The one-dimensional exponential model of He₂⁺

Three electrons on a continuous line repel by w(r) = exp(−r/3), in atomic units. Fixed nuclei of charges 2 and 2 at x = −2 and 2 attract each with v(x) = −2 exp(−|x + 2|/3) − 2 exp(−|x − 2|/3). E is the lowest doublet, and E′ the lowest quartet. Nuclear repulsion is not included.

Bounds, including those on v and orbital energies, are rounded outwards (lower ones down, upper ones up). Gaps come from the printed numbers.

Cutting the line at ±12 with Neumann conditions can only lower E, and v ≥ −0.091 outside. With one, two or three electrons out there, their repulsion dropped and the rest bounded as below, the energy is at least −3.761 − 0.091 = −3.852, −2.121 − 2 × 0.091 = −2.303 or −3 × 0.091 = −0.273. So a lower bound for |x| < 12 holds on the whole line, up to −3.852.

At the nuclei, v(2) = −2 exp(−4/3) − 2 = −2.527. Inside the cuts, orbitals 1 to 5 have energies of at least −2.121, −1.942, −1.473, −1.099, −0.819. Dropping w gives E ≥ −2 × 2.121 − 1.942 = −6.184.

A preliminary trial state gives E ≤ −4.78. Bazley's inequality w ≥ P[P(w + c)⁻¹P]⁻¹P − c holds for any projection P and shift c > 0. If P keeps the orbital products with energy under the cutoff −4.78 + 3c, all others stay at or above −4.78, and a finite matrix gives the bound. Projected singly, the pairs in the orbitals (1,1,2), even or odd under exchange, would trade means for harmonic means:
pair | number | ⟨w⟩ | 1/⟨1/(w + 0.02)⟩ − 0.02
(1,1) even | 1 | 0.594 | 0.496
(1,2) odd | 1.5 | 0.541 − 0.174 ≈ 0.367 | 0.318
(1,2) even | 0.5 | 0.541 + 0.174 ≈ 0.715 | 0.658
First order is about −6.184 + 0.594 + 1.5 × 0.367 + 0.5 × 0.715 ≈ −4.682. The cutoff −4.72 keeps 16 doublets and gives −4.799. The best trial state's main configurations in the first eight orbitals have these uncertified weights.
orbitals | energy | in that matrix's lowest state | in the best trial state
(1,1,2) | −2 × 2.121 − 1.942 = −6.184 | 0.8716 | 0.8659
(1,2,3) | −2.121 − 1.942 − 1.473 = −5.536 | 0.0923 | 0.0913
(1,1,4) | −2 × 2.121 − 1.099 = −5.341 | 0.0317 | 0.0330
(1,2,5) | −2.121 − 1.942 − 0.819 = −4.882 | 0.0030 | 0.0040
(1,3,4) | −2.121 − 1.473 − 1.099 = −4.693 | left out | 0.0020
(2,3,3) | −1.942 − 2 × 1.473 = −4.888 | 0.0011 | 0.0017
(2,3,5) | −1.942 − 1.473 − 0.819 = −4.234 | left out | 0.0003
all others | – | 0.0003 | 0.0018

Rayleigh–Ritz with walls at ±12 gives upper bounds, and gaps are relative to w's effect, 1.39.
c | cutoff | Neumann states | lower | upper | gap | time
0.02 | −4.72 | 16 | −4.799 | −4.783 | 1.2% | 70 ms
0.2 | −4.18 | 41 | −4.7931 | −4.7868 | 0.45% | 90 ms
0.5 | −3.28 | 120 | −4.7909 | −4.7891 | 0.13% | 0.10 s
1 | −1.78 | 459 | −4.79003 | −4.78940 | 0.045% | 0.28 s
1.5 | −0.28 | 1137 | −4.78980 | −4.78948 | 0.023% | 1.5 s
So −4.78980 ≤ E ≤ −4.78948. Removing electrons in turn (the least spin is lowest, by Lieb–Mattis) leaves He₂²⁺ in [−3.76076, −3.76075], costing 1.02872 to 1.02905, then He₂³⁺ in [−2.12054, −2.12053], costing 1.64021 to 1.64023.

The same method encloses the other state.
state | bound without w (inside the cuts) | main orbitals and weight | lower | upper | minus E
lowest quartet | −5.536 | (1,2,3), 89% | −4.393861 | −4.393819 | [0.395619, 0.395981]

Moving the two nuclei gives:
distance | nuclear repulsion | that plus E | E′ − E
3 | 4w(3) = 1.4715 | [−3.73654, −3.73577] | [0.54353, 0.54445]
3.5 | 4w(3.5) = 1.2456 | [−3.74271, −3.74203] | [0.46103, 0.46183]
4 | 4w(4) = 1.054389 | [−3.73542, −3.73509] | [0.395619, 0.395981]
4.5 | 4w(4.5) = 0.8925 | [−3.72256, −3.72194] | [0.34651, 0.34734]
5.5 | 4w(5.5) = 0.6395 | [−3.6938, −3.6926] | [0.29078, 0.29214]
So along this path the total has a local minimum between 3 and 4.